Bounds on the magnetization curve of the spin-1 Heisenberg antiferromagnet on the star lattice, J = (1/4, 1)

Spins 1 sit on the infinite star lattice (3.12²). Its 2D cell has six sites (A1 to A6), and A6(0,−1) is A6 shifted by (0,−1) cells. Each cell's nine bonds form two symmetry classes:
class 1, J₁ = 1/4: A1–A2, A1–A3, A2–A3, A4–A5, A4–A6, A5–A6 (making triangles)
class 2, J₂ = 1: A1–A6(0,−1), A2–A4, A3–A5(−1,0) (making dimers)
H = Σ J Sᵢ·Sⱼ − h Σ Sᶻᵢ counts each bond once, with ħ = 1. Bound the ground-state energy per site e at every h ≥ 0, and the field h* at which all spins become polarized.

Decimal bounds and ranges are rounded outwards (lower ends down, upper ends up). Gaps come from the rounded bounds.

Let c₁, c₂ be the mean of ⟨S·S⟩ over each class, and m that of ⟨Sᶻ⟩. Then e = (1/4)c₁ + (1/2)c₂ − hm. A piece with total spin T has Tᶻ ≤ T, so any rising line under its levels, plotted against T, is an operator inequality in Tᶻ. Averaged over the piece's symmetry copies, it holds for these means in any state. S₁, S₂, … are a piece's spins as listed, and a sum of spins shares its letter with its quantum number.

The bond A1–A2 has levels −2, −1, 1 at T = 0, 1, 2, so c₁ ≥ max[−2, 2m − 2, 4m − 3].
The bond A1–A6(0,−1) likewise gives c₂ ≥ max[−2, 2m − 2, 4m − 3].
(a) On the triangle {A1, A2, A3}, T = S₁+S₂+S₃ gives S₁·S₂ + S₁·S₃ + S₂·S₃ = (1/2)T(T+1) − 3. Its lowest level for each T is −3, −2, 0, 3 at T = 0, 1, 2, 3, and Tᶻ averages to 3m. So
  3c₁ ≥ max[−3, 3m − 3, 6m − 4, 9m − 6].
(b) On the tailed triangle {A1, A6(0,−1), A2, A3}, K = S₃+S₄, L = S₂+K and T = S₁+L give 2S₁·L + S₃·S₄ = T(T+1) − L(L+1) + (1/2)K(K+1) − 4. Its lowest level for each T is −6, −7, −7, −1, 7 at T = 0, 1, 2, 3, 4, and Tᶻ averages to 4m. So
  5c₁ + 2c₂ ≥ max[−7, 24m − 19, 32m − 25].

Minimizing e under these, with c₁ ≤ 1, c₂ ≤ 1 and |m| ≤ 1, gives a broken line:
h | optimal c₁, c₂ | optimal m | e ≥
0 to 4/5 | −3/5, −2 | 0 | −23/20
4/5 to 5/4 | −7/9, −14/9 | 2/9 | −35/36 − (2/9)h
5/4 to 3/2 | −2/3, −4/3 | 1/3 | −5/6 − (1/3)h
3/2 to 5/2 | −1/3, −1 | 1/2 | −7/12 − (1/2)h
5/2 to 11/4 | 0, −1/3 | 2/3 | −1/6 − (2/3)h
above 11/4 | 1, 1 | 1 | 3/4 − h
As e is concave in h, and its slope is at least −1, only the corners need proof, each by a positive combination of the inequalities. For example:
  h = 0: e = (2/5)c₂ + (1/20)(5c₁ + 2c₂) ≥ −4/5 − 7/20 = −23/20
  h = 3/2: e = (1/2)(c₂ − 2m) + (1/4)(c₁ − 2m) ≥ −1 − 1/3 = −4/3
  h = 11/4: e = (1/2)(c₂ − 4m) + (1/4)(c₁ − 3m) ≥ −3/2 − 1/2 = −2

Trial states give upper bounds. In the cone state the spins have azimuth 0° at A1, 120° at A2, 240° at A3, 300° at A4, 60° at A5, 180° at A6 in every cell, and one polar angle θ. So e ≤ −(5/8) sin²θ + (3/4) cos²θ − h cos θ, which is least at cos θ = (4/11)h, up to 1.
State 1 has each class-2 bond at its lowest level with T = Tᶻ = 0: c₁ = 0, c₂ = −2 and m = 0, so e ≤ −1.
State 2 has each class-2 bond at its lowest level with T = Tᶻ = 1: c₁ = 1/4, c₂ = −1 and m = 1/2, so e ≤ −7/16 − (1/2)h.
State 3 has all spins up: c₁ = 1, c₂ = 1 and m = 1, so e ≤ 3/4 − h.

The pieces are added one at a time below. Gaps are relative to 1.000, the size of the trial energy at h = 0. The last column is what the inequalities allow once e is at most the trial energy, before that is rounded.
h | e ≥ from bonds | with (a) | with (b) | e ≤ | gap | m over its saturated value
0 | −1.500 | −1.250 | −1.150 | −1.000 (state 1) | 15% | ≤ 0.19
0.5 | −1.500 | −1.250 | −1.150 | −1.000 (state 1) | 15% | ≤ 0.34
1 | −1.500 | −1.250 | −1.195 | −1.000 (state 1) | 20% | ≤ 0.56
1.5 | −1.500 | −1.334 | −1.334 | −1.187 (state 2) | 15% | 0.05 to 0.65
2 | −1.750 | −1.584 | −1.584 | −1.437 (state 2) | 15% | 0.25 to 0.75
2.5 | −2.000 | −1.834 | −1.834 | −1.761 (cone) | 7.3% | 0.42 to 0.96

Above h = 11/4 the lower bound equals the polarized state's energy, so h* ≤ 11/4 = 2.75. The cone is lower than that state up to h = 11/4. So h* = 11/4 exactly.